BN¹¹⁺ at a bond length of 0.6, lowest π state: bounding the mean distance from the nucleus of charge 7 from both sides by a moment bootstrap

An electron moves around two fixed nuclei on the z axis: A, of charge 7, at z = −0.3, and B, of charge 5, at z = 0.3. Its distances are a from A and b from B. E is the lowest level with angular momentum 1 about the z axis. In atomic units, without the constant Coulomb energy between A and B,
  H = −∇²/2 + V, with V = −7/a − 5/b.
Take it as known from a trial state that E ≤ −13.26805. The trial state's other means are not bounds, however. The task is to bound the mean distance from the nucleus of charge 7 in the exact state, without a basis set.

Use the prolate spheroidal coordinates λ = 5(a + b)/3 and μ = 5(a − b)/3, and let p = λ² − μ², so that λ ≥ 1, −1 ≤ μ ≤ 1 and V = 20μ/(3p) − 40λ/p. The lowest state is unique and has no nodes beyond those that its symmetry forces, so it is χ times a function of λ and μ, where χ = x + iy. As ∇²χ = 0, ∇²(χf) = χΔf, where Δf = ∇²f + 2∇χ·∇f/χ. Then
  |∇λ|² = 100(λ² − 1)/(9p), |∇μ|² = 100(1 − μ²)/(9p), ∇λ·∇μ = 0, Δλ = 400λ/(9p), Δμ = −400μ/(9p).
The quantity to bound is the mean of O = 3λ/10 + 3μ/10. In the trial state, which comes from a large variational calculation, this mean is about 0.611 (computed).

Let ψ be the lowest state, ⟨X⟩ the mean of X with weight |ψ|², and g = ∇ ln(ψ/χ). For any function f, ⟨f(H − E)⟩ = 0, which after integrating by parts reads
  ⟨f|g|²/2 + f(V − E) − Δf/4⟩ = 0.
For any vector field Y, integrating by parts gives
  ⟨Y·g + div Y/2⟩ = 0,
where div includes the weight |χ|², so that div(h∇v) = ∇h·∇v + hΔv. Here Y and ∇f must stay bounded near the charges, have no jumps, and grow at most like a power, so that no boundary term is left. The bootstrap keeps a few of these identities, forgets that they come from a wave function, and allows any probability distribution of the configuration and of g that satisfies them. The bound is the most extreme mean of any allowed distribution. An identity that this distribution already satisfies can't improve it alone. One that it violates may not either, if other distributions tie with it. To prove a bound, add the identities with multipliers, so that f and Y become sums. Completing the square in g gives
  ⟨f(V − E) − Δf/4 + div Y/2 − |Y|²/(2f)⟩ ≤ 0, provided that f ≥ 0.
As f ≥ 0, this stays true with E raised to −13.26805. Call the function in these brackets U. Then if O + U ≥ C everywhere, ⟨O⟩ ≥ C, and if O − U ≤ C everywhere, ⟨O⟩ ≤ C. “Proved” means that this was verified rigorously for all configurations by Bernstein subdivision. Proved bounds are rounded outwards. Limits are for ε → 0⁺, and a vanishing probability can still add to a mean that is large there. The distributions are rounded, so they meet even the kept identities only to within about 3% of their terms.

Each round scans a list of 26 simple identities for single additions, taking each f with its matching Y. It also looks for groups, by adding all the identities up to some degree and, if they gain, dropping the least useful in turn. It sets aside additions that gain too little, are numerically doubtful, or would bring more than 6 new identities or 14 in all. Of the rest it keeps the one with the largest estimate of ln(old gap/new gap)/(n + 1), even if another has a better bound. Here n is the number of identities added, and the gap is to the trial state's mean of O. Any other additions shown are picked afterwards, and only if their bounds are worse and don't nearly tie. The tests on the distributions also come afterwards, and play no part in the choice.

First the lower bound. Start with (1) and (2):
  (1) f = 1: ⟨|g|²⟩/2 + 20⟨μ/p⟩/3 − 40⟨λ/p⟩ − E = 0.
  (2) Y = ∇λ: ⟨∇λ·g⟩ + 200⟨λ/p⟩/9 = 0.
With f = 0.002 and Y = 0.008∇λ, ⟨O⟩ ≥ 0.09 is proved.

Round 1. Some of the candidate identities:
  (3) Y = ∇μ: ⟨∇μ·g⟩ − 200⟨μ/p⟩/9 = 0.
  (4) Y = μ∇λ: ⟨μ∇λ·g⟩ + 200⟨λμ/p⟩/9 = 0.
  (5) Y = μ∇μ: ⟨μ∇μ·g⟩ + 50⟨1/p⟩/9 − 250⟨μ²/p⟩/9 = 0.
  (6) Y = λ∇μ: ⟨λ∇μ·g⟩ − 200⟨λμ/p⟩/9 = 0.
  (7) f = λ: ⟨λ|g|²⟩/2 − 100⟨λ/p⟩/9 − 40⟨λ²/p⟩ + 20⟨λμ/p⟩/3 − E⟨λ⟩ = 0.
  (8) Y = λ∇λ: ⟨λ∇λ·g⟩ + 250⟨λ²/p⟩/9 − 50⟨1/p⟩/9 = 0.
Adding identities to those kept so far would give (computed):
  (3): ⟨O⟩ ≥ 0.22
  (4): no gain (meaning under about 1% of what is left to gain)
  (5) and (6): ⟨O⟩ ≥ 0.43
  (7) and (8): ⟨O⟩ ≥ 0.13
  (6): ⟨O⟩ ≥ 0.32
  (5): ⟨O⟩ ≥ 0.32
Keep (5) and (6). With f = 0.11 and Y = 0.18∇λ + (0.04λ − 0.05μ)∇μ, ⟨O⟩ ≥ 0.429 is proved.
The allowed distribution with the smallest ⟨O⟩ is about this one (computed), which no wave function has:
  probability 0.923 at λ = 1.81, μ = −0.47 (0.40 from A), with g = −1.64∇λ − 0.872∇μ
  probability 0.077 at λ = 1.7, μ = 1 (on the axis, 0.21 from B), with g = −1.64∇λ − 0.16∇μ

Round 2. Some of the candidate identities, tested on this distribution with E = −13.26805:
  (4) as above.
    Here the left side is 4.49 − 4.17 ≈ 0.32.
  (9) f = μ: ⟨μ|g|²⟩/2 + 100⟨μ/p⟩/9 − 40⟨λμ/p⟩ + 20⟨μ²/p⟩/3 − E⟨μ⟩ = 0.
    Here the left side is −4.15 − 1.12 + 7.51 + 0.72 − 4.73 ≈ −1.77.
  (7) as above.
    Here the left side is 22.4 − 6.8 − 44.3 − 1.3 + 23.9 ≈ −6.1.
  (8) as above.
    Here the left side is −25.1 + 30.8 − 1.9 ≈ 3.8.
  (3) as above.
    Here the left side is −2.28 + 2.25 ≈ −0.03.
Adding identities to those kept so far would give (computed):
  (4): no gain
  (4), (7), (8) and (9): ⟨O⟩ ≥ 0.535
  (3): no gain
  (4) and (9): ⟨O⟩ ≥ 0.484
Keep (4), (7), (8) and (9). Leaving one of them out would give, for example (computed):
  (4), (7) and (9) alone: ⟨O⟩ ≥ 0.484
  (7), (8) and (9) alone: ⟨O⟩ ≥ 0.489
With f = 0.127 + 0.017λ − 0.055μ and Y = (0.183 + 0.04λ − 0.07μ)∇λ + (0.04λ − 0.086μ)∇μ, ⟨O⟩ ≥ 0.533 is proved.
The allowed distribution with the smallest ⟨O⟩ is about this one (computed), which no wave function has:
  probability 0.551 at λ = 1.87, μ = −0.59 (0.38 from A), with g = −1.56∇λ − 0.656∇μ
  probability 0.41 at λ = 1.67, μ = 0.26 (0.42 from B), with g = −1.64∇λ − 0.31∇μ
  probability 0.039 at λ = 2.4, μ = 1 (on the axis, 0.42 from B), with g = −1.85∇λ − 0.089∇μ
  probability 0.15ε at λ = 1/ε + 1, μ = 1 (far away, on the axis, on the side of B), with g = −2.35∇λ − 2.35∇μ

Round 3. Some of the candidate identities, tested on this distribution with E = −13.26805:
  (10) Y = λ²∇μ: ⟨λ²∇μ·g⟩ − 200⟨λ²μ/p⟩/9 = 0.
    Here the left side is −4.26 + 4.55 ≈ 0.29.
  (3) as above.
    Here the left side is −1.32 + 1.24 ≈ −0.08.
  (11) f = λ²: ⟨λ²|g|²⟩/2 + 50⟨1/p⟩/9 − 250⟨λ²/p⟩/9 − 40⟨λ³/p⟩ + 20⟨λ²μ/p⟩/3 − E⟨λ²⟩ = 0.
    Here the left side tends to +∞.
  (12) Y = λ²∇λ: ⟨λ²∇λ·g⟩ + 100⟨λ³/p⟩/3 − 100⟨λ/p⟩/9 = 0.
    Here the left side tends to −∞.
Adding identities to those kept so far would give (computed):
  (10): no gain
  (3): ⟨O⟩ ≥ 0.539
  (11) and (12): ⟨O⟩ ≥ 0.579
Keep (11) and (12). With f = 0.2371 − 0.013λ − 0.065μ + 0.0012λ² and Y = (0.297 + 0.02λ − 0.09μ − 0.0017λ²)∇λ + (0.05λ − 0.117μ)∇μ, ⟨O⟩ ≥ 0.577 is proved.
The allowed distribution with the smallest ⟨O⟩ is about this one (computed), which no wave function has:
  probability 0.397 at λ = 2.87, μ = −0.29 (0.77 from A), with g = −1.6∇λ − 0.776∇μ
  probability 0.39 at λ = 1.64, μ = 0.27 (0.41 from B), with g = −1.49∇λ − 0.25∇μ
  probability 0.21 at λ = 1.48, μ = −0.67 (0.24 from A), with g = −1.45∇λ − 0.577∇μ
  probability 0.003 at λ = 1.2, μ = −1 (on the axis, 0.060 from A), with g = −1.42∇λ − 0.614∇μ
  probability 0.01ε² at λ = 1/ε + 1, μ = 0 (far away, in the midplane), with g = 1.42∇λ

Round 4. Some of the candidate identities, tested on this distribution with E = −13.26805:
  (13) Y = μ²∇λ: ⟨μ²∇λ·g⟩ + 200⟨λμ²/p⟩/9 = 0.
    Here the left side is −1.92 + 2.62 ≈ 0.70.
  (3) as above.
    Here the left side is −1.19 + 1.37 ≈ 0.18.
  (14) Y = λμ∇λ: ⟨λμ∇λ·g⟩ + 250⟨λ²μ/p⟩/9 − 50⟨μ/p⟩/9 = 0.
    Here the left side is 5.72 − 5.41 + 0.34 ≈ 0.65.
Adding identities to those kept so far would give (computed):
  (13): ⟨O⟩ ≥ 0.581
  (3): ⟨O⟩ ≥ 0.586
  (3) and (14): ⟨O⟩ ≥ 0.590
  (14): ⟨O⟩ ≥ 0.579
Keep (3) and (14). With f = 0.333 − 0.052λ − 0.0699μ + 0.003λ² and Y = (0.409 − 0.025λ − 0.06μ − 0.001λ² − 0.008λμ)∇λ + (0.12 − 0.0117λ − 0.134μ)∇μ, ⟨O⟩ ≥ 0.589 is proved.

Now the upper bound. Start with (1) and (2).
No bound is found with these alone, so the search first adds (5) and (7).
With f = 0.124 + 0.023λ and Y = 0.22∇λ − 0.11μ∇μ, ⟨O⟩ ≤ 0.775 is proved.
The allowed distribution with the largest ⟨O⟩ is about this one (computed), which no wave function has:
  probability 0.74 at λ = 2.32, μ = 0.39 (0.58 from B), with g = −1.24∇λ + 0.24∇μ
  probability 0.26 at λ = 1.6, μ = −0.6 (0.30 from A), with g = −1.37∇λ − 0.41∇μ
  probability 0.3ε at λ = 1/ε + 1, μ = 1 (far away, on the axis, on the side of B), with g = 0

Round 1. Some of the candidate identities, tested on this distribution with E = −13.26805:
  (10) as above.
    Here the left side is 0.84 − 2.57 ≈ −1.73.
  (9) as above.
    Here the left side is 0.88 − 0.17 − 0.58 + 0.43 + 1.76 ≈ 2.32.
  (15) f = μ²: ⟨μ²|g|²⟩/2 − 50⟨1/p⟩/9 + 250⟨μ²/p⟩/9 − 40⟨λμ²/p⟩ + 20⟨μ³/p⟩/3 − E⟨μ²⟩ = 0.
    Here the left side is 1.53 − 1.44 + 1.78 − 4.72 − 0.11 + 2.74 ≈ −0.22.
  (13) as above.
    Here the left side is −2.31 + 2.62 ≈ 0.31.
  (8) as above.
    Here the left side is −24.3 + 29.6 − 1.4 ≈ 3.9.
  (3) as above.
    Here the left side is −0.025 + 0.350 ≈ 0.325.
Adding identities to those kept so far would give (computed):
  (10): ⟨O⟩ ≤ 0.768
  (13) and (15): ⟨O⟩ ≤ 0.765
  (3): ⟨O⟩ ≤ 0.768
  (8) and (9): ⟨O⟩ ≤ 0.656
Keep (8) and (9). Leaving one of them out would give, for example (computed):
  (9) alone: ⟨O⟩ ≤ 0.741
  (8) alone: ⟨O⟩ ≤ 0.721
With f = 0.051 + 0.044λ + 0.0167μ and Y = (0.093 + 0.047λ)∇λ − 0.07μ∇μ, ⟨O⟩ ≤ 0.658 is proved.
The allowed distribution with the largest ⟨O⟩ is about this one (computed), which no wave function has:
  probability 0.48 at λ = 1.58, μ = −0.2 (0.41 from A), with g = −1.43∇λ − 0.12∇μ
  probability 0.21 at λ = 3.15, μ = 1 (on the axis, 0.65 from B), with g = −1.17∇λ + 0.34∇μ
  probability 0.2 at λ = 2.96, μ = −1 (on the axis, 0.59 from A), with g = −1.41∇λ − 0.425∇μ
  probability 0.11 at λ = 1.73, μ = 0.17 (0.47 from B), with g = −1.34∇λ + 0.092∇μ
  probability 0.059ε at λ = 1/ε + 1, μ = 0 (far away, in the midplane), with g = −1.07∇λ

Round 2. Some of the candidate identities, tested on this distribution with E = −13.26805:
  (16) Y = μ²∇μ: ⟨μ²∇μ·g⟩ + 100⟨μ/p⟩/9 − 100⟨μ³/p⟩/3 = 0.
    Here the left side is −0.009 − 0.389 + 0.120 ≈ −0.278.
  (17) Y = λ²μ∇μ: ⟨λ²μ∇μ·g⟩ + 50⟨λ²/p⟩/9 − 250⟨λ²μ²/p⟩/9 = 0.
    Here the left side is 0.1 + 5.9 − 13.4 ≈ −7.4.
  (4) as above.
    Here the left side is 1.15 − 1.18 ≈ −0.03.
  (3) as above.
    Here the left side is −0.213 + 0.778 ≈ 0.565.
Adding identities to those kept so far would give (computed):
  (16): no gain
  (17): ⟨O⟩ ≤ 0.641
  (4): no gain
  (3): ⟨O⟩ ≤ 0.651
Keep (17). With f = 0.0205 + 0.0581λ + 0.015μ and Y = (0.052 + 0.07λ)∇λ + (−0.05μ − 0.005λ²μ)∇μ, ⟨O⟩ ≤ 0.642 is proved.
The allowed distribution with the largest ⟨O⟩ is about this one (computed), which no wave function has:
  probability 0.425 at λ = 2.01, μ = 0.37 (0.49 from B), with g = −1.35∇λ + 0.18∇μ
  probability 0.36 at λ = 1.85, μ = −0.67 (0.35 from A), with g = −1.54∇λ − 0.38∇μ
  probability 0.15 at λ = 4.16, μ = −0.06 (1.2 from A), with g = −1.31∇λ − 0.031∇μ
  probability 0.065 at λ = 1, μ = 0.15 (between A and B, 0.26 from B), with g = −1.51∇λ + 0.1∇μ

Round 3. Some of the candidate identities, tested on this distribution with E = −13.26805:
  (3) as above.
    Here the left side is −0.024 + 0.697 ≈ 0.673.
  (4) as above.
    Here the left side is 1.65 − 1.36 ≈ 0.29.
  (16) as above.
    Here the left side is −0.10 − 0.35 + 1.02 ≈ 0.57.
  (14) as above.
    Here the left side is 3.04 − 3.16 + 0.17 ≈ 0.05.
  (13) as above.
    Here the left side is −2.94 + 2.94 ≈ 0.00.
  (18) f = λμ: ⟨λμ|g|²⟩/2 + 20⟨λμ²/p⟩/3 − 40⟨λ²μ/p⟩ − E⟨λμ⟩ = 0.
    Here the left side is −2.69 + 0.88 + 4.55 − 2.09 ≈ 0.65.
Adding identities to those kept so far would give (computed):
  (3): ⟨O⟩ ≤ 0.6356
  (13): no gain
  (4): ⟨O⟩ ≤ 0.6389
  (16): ⟨O⟩ ≤ 0.6399
  (3), (4), (14), (16) and (18): ⟨O⟩ ≤ 0.6212
Keep (3), (4), (14), (16) and (18). Leaving one of them out would give, for example (computed):
  (3), (4), (14) and (16) alone: ⟨O⟩ ≤ 0.6269
  (3), (4), (16) and (18) alone: ⟨O⟩ ≤ 0.6269
With f = 0.04 + 0.06948λ + 0.05μ + 0.0171λμ and Y = (0.0823 + 0.088λ + 0.06μ + 0.027λμ)∇λ + (0.05 − 0.0453μ − 0.032μ² − 0.005λ²μ)∇μ, ⟨O⟩ ≤ 0.6216 is proved.

Round 4. Some of the candidate identities:
  (19) f = λ³: ⟨λ³|g|²⟩/2 + 50⟨λ/p⟩/3 − 50⟨λ³/p⟩ − 40⟨λ⁴/p⟩ + 20⟨λ³μ/p⟩/3 − E⟨λ³⟩ = 0.
  (20) Y = λ³∇λ: ⟨λ³∇λ·g⟩ + 350⟨λ⁴/p⟩/9 − 50⟨λ²/p⟩/3 = 0.
  (21) Y = μ³∇μ: ⟨μ³∇μ·g⟩ + 50⟨μ²/p⟩/3 − 350⟨μ⁴/p⟩/9 = 0.
Adding identities to those kept so far would give (computed):
  (13): no gain
  (19) and (20): ⟨O⟩ ≤ 0.6181
  (6): ⟨O⟩ ≤ 0.6209
  (21): ⟨O⟩ ≤ 0.6210
Keep (19) and (20). Leaving one of them out would give, for example (computed):
  (19) alone: ⟨O⟩ ≤ 0.6197
With f = 0.1036 + 0.057λ + 0.0625μ + 0.015λμ + 0.000648λ³ and Y = (0.1582 + 0.076λ + 0.074μ + 0.025λμ + 0.001λ³)∇λ + (0.07 − 0.0676μ − 0.04μ² − 0.004λ²μ)∇μ, ⟨O⟩ ≤ 0.6185 is proved.

Together, 0.589 ≤ ⟨O⟩ ≤ 0.6185.